Moment hierarchy for the spin-2 Heisenberg model on the J₁–J₂ square lattice, J = (1, 0.8)

Spins 2 sit on the infinite J₁–J₂ square lattice. Its 2D cell has one site (A), and A(1,0) is A shifted by (1,0) cells. Each cell's four bonds form two symmetry classes:
class 1, J₁ = 1: A–A(1,0), A–A(0,1) (first neighbours, making a connected net)
class 2, J₂ = 0.8: A–A(1,1), A–A(1,−1) (second neighbours, making separate nets)
H = Σ J Sᵢ·Sⱼ counts each bond once, with ħ = 1. Bound the ground-state energy per site, e.

Bounds and proved ranges are rounded outwards (lower ends down, upper ends up), and a tiny safety margin can shift even round values. Gaps and percentages come from the printed numbers.

Let c₁, c₂ be the means of ⟨S·S⟩ over each class. Then e = 2c₁ + 1.6 c₂. Adding angular momenta shows 4c₂ ≥ −18 on a four-arm star (A, A(1,1), A(1,−1), A(−1,1), A(−1,−1)) and 4c₁ + 2c₂ ≥ −12 on a tetrahedron (A, A(1,0), A(0,−1), A(1,−1)). Multiplying by 0.15 and 0.5 and summing gives e ≥ −8.7000.

Any state bounds e from above. These repeat a unit along the given cell vectors, perhaps with commuting or disjoint gates on top, so that interval arithmetic can evaluate them on the infinite lattice.
optimized unit | repeated by | e ≤
two unentangled spins | (1,0) (0,2) | −6.4 + 10⁻⁶
two spins with 8 commuting gates exp(−iθSᶻSᶻ), one a bond, in local axes | (1,0) (0,2) | −6.9082
one 6-site cluster | (2,0) (0,3) | −6.6384
one 6-site cluster joined by three 2-site gates | (2,−2) (1,2) | −6.8465

The matrix ⟨P†Q⟩ over any list of operators is positive semidefinite in every state. A ground state averaged over symmetries keeps its energy, so entries can be equated under translations and 8 point operations, and many vanish or coincide by spin symmetries and time reversal. Optimizing over the remaining entries, or moments, is a semidefinite program, whose dual certificate is verified in interval arithmetic. The list is centred on A, with 1 included, and reach is the sum of an operator's sites' distances from the centre, in bonds. For example, with A, A(1,0), A(1,1) as sites 0 to 2, the matrix's real part, summed over components, includes
P \ Q | S₀ | S₁ | S₂ | iS₀×S₁ | iS₀×S₂
S₀ | 6 | c₁ | c₂ | −c₁ | −c₂
S₁ | c₁ | 6 | c₁ | c₁ | 0
S₂ | c₂ | c₁ | 6 | 0 | c₂
iS₀×S₁ | −c₁ | c₁ | 0 | 36 − c₁ − ⟨(S₀·S₁)²⟩ | 6c₁ − Re⟨(S₀·S₁)(S₀·S₂)⟩
iS₀×S₂ | −c₂ | 0 | c₂ | 6c₁ − Re⟨(S₀·S₁)(S₀·S₂)⟩ | 36 − c₂ − ⟨(S₀·S₂)²⟩

rung | operators added (how many) | moments | e ≥ | relative gap to −6.9082 | uncertified c₁, c₂ | seconds
1 | Sᵢ to reach 1 (9) | 5 | −9.6001 | 39% | 0.00, −6.00 | <0.1
2 | Sᵢ to reach 4 (81) | 44 | −9.6001 | 39% | 0.00, −6.00 | <0.1
3 | Sᵢ·Sⱼ on bonds to reach 6 (156) | 230 | −9.6001 | 39% | 0.00, −6.00 | 0.4
4 | Sᵢ×Sⱼ on bonds to reach 4 (72) | 370 | −7.2322 | 4.7% | −0.23, −4.23 | 0.9
5 | rank-2 SᵢSⱼ on bonds to reach 4 (72) | 370 | −7.2315 | 4.7% | −0.24, −4.23 | 0.9
6 | products of spins two steps apart to reach 2 (96) | 829 | −7.1738 | 3.8% | −0.22, −4.20 | 2
7 | three-spin products to reach 2 (112) | 1313 | −7.1674 | 3.8% | −0.22, −4.20 | 3
8 | Sᵢ to reach 6 (169); Sᵢ·Sⱼ on bonds to reach 9 (376); Sᵢ×Sⱼ on bonds to reach 6 (156); rank-2 SᵢSⱼ on bonds to reach 10 (420); products of spins two steps apart to reach 3 (216) | 4745 | −7.1406 | 3.4% | −0.21, −4.20 | 100
Rank 2 is the symmetric traceless part of the tensor product, and pairs two steps apart get all three products. Three-spin products live on connected triples, as Sᵢ(Sⱼ·Sₖ) and Sᵢ·(Sⱼ×Sₖ). The levels of a four-arm star require 4c₂ ≥ −18, but rungs 1, 2 and 3 have −24.00, −24.00 and −24.00. Rung 4 has −16.92. Here and below, a list inherits the bound of any list that it contains, where that is higher than its own solve gave.

Starting from rung 7's −7.1674, each group of operators is either dropped or extended by one shell, and the extensions' gains were used to choose rung 8:
operators | e ≥ if dropped | next reach (how many) | moments | e ≥ if extended
Sᵢ | −7.3368 | 5 (121) | 1646 | −7.1594
Sᵢ·Sⱼ on bonds | −7.1916 | 7 (236) | 1512 | −7.1673
Sᵢ×Sⱼ on bonds | −7.2560 | 5 (128) | 1600 | −7.1573
rank-2 SᵢSⱼ on bonds | −7.1674 | 5 (128) | 1600 | −7.1674
products of spins two steps apart | −7.2047 | 3 (216) | 1582 | −7.1638
three-spin products | −7.1738 | 3 (320) | 2967 | −7.1577
Dropping Sᵢ costs most, 0.1694 or 65% of that rung's gap. Of the extensions that were run, that of Sᵢ×Sⱼ on bonds gains most, 0.0101 or 3.9% of that rung's gap.

Rung 8 raises the −8.7000 worked out above to −7.1406, with a separate certificate that isn't printed. So −7.1406 ≤ e ≤ −6.9082, which is 0.5082 to 0.7406 below the unentangled state's −6.4. Minimizing and maximizing a mean under rung 7 and e ≤ −6.9082 bounds it too.
symmetry-averaged mean | rung 8, uncertified | best trial state | proved range
c₁ | −0.213 | −0.125 | −0.674 to 0.032
c₂ | −4.197 | −4.161 | −4.361 to −3.475
S·S on A–A(2,0) (2 steps) | 3.693 | not run | 2.718 to 3.979
S·S on A–A(2,1) (2 steps) | 0.160 | not run | −0.156 to 0.889
S·S on A–A(3,0) (3 steps) | −0.171 | not run | −2.195 to 0.648
S·S on A–A(3,1) (3 steps) | −3.564 | not run | −4.131 to −1.453
S·S on A–A(4,0) (4 steps) | 3.498 | not run | not run

At other values of J₂, rung 7 and a state with commuting gates, its repeating unit and angles chosen afresh for each row, give these bounds, beside the rung's uncertified means:
J₂ | e ≥ | e ≤ | relative gap | c₁ | c₂ | S·S on A–A(2,0)
0.2 | −7.1800 | −6.9731 | 3.0% | −4.33 | 3.69 | 3.56
0.4 | −5.7541 | −5.4455 | 5.7% | −4.22 | 3.35 | 3.17
0.6 | −5.5332 | −5.2771 | 4.9% | −0.46 | −3.84 | 3.40
1 | −8.8657 | −8.5846 | 3.3% | −0.16 | −4.28 | 3.75
1.2 | −10.5830 | −10.2733 | 3.0% | −0.12 | −4.31 | 3.77
1.6 | −14.0403 | −13.6637 | 2.8% | −0.09 | −4.33 | 3.79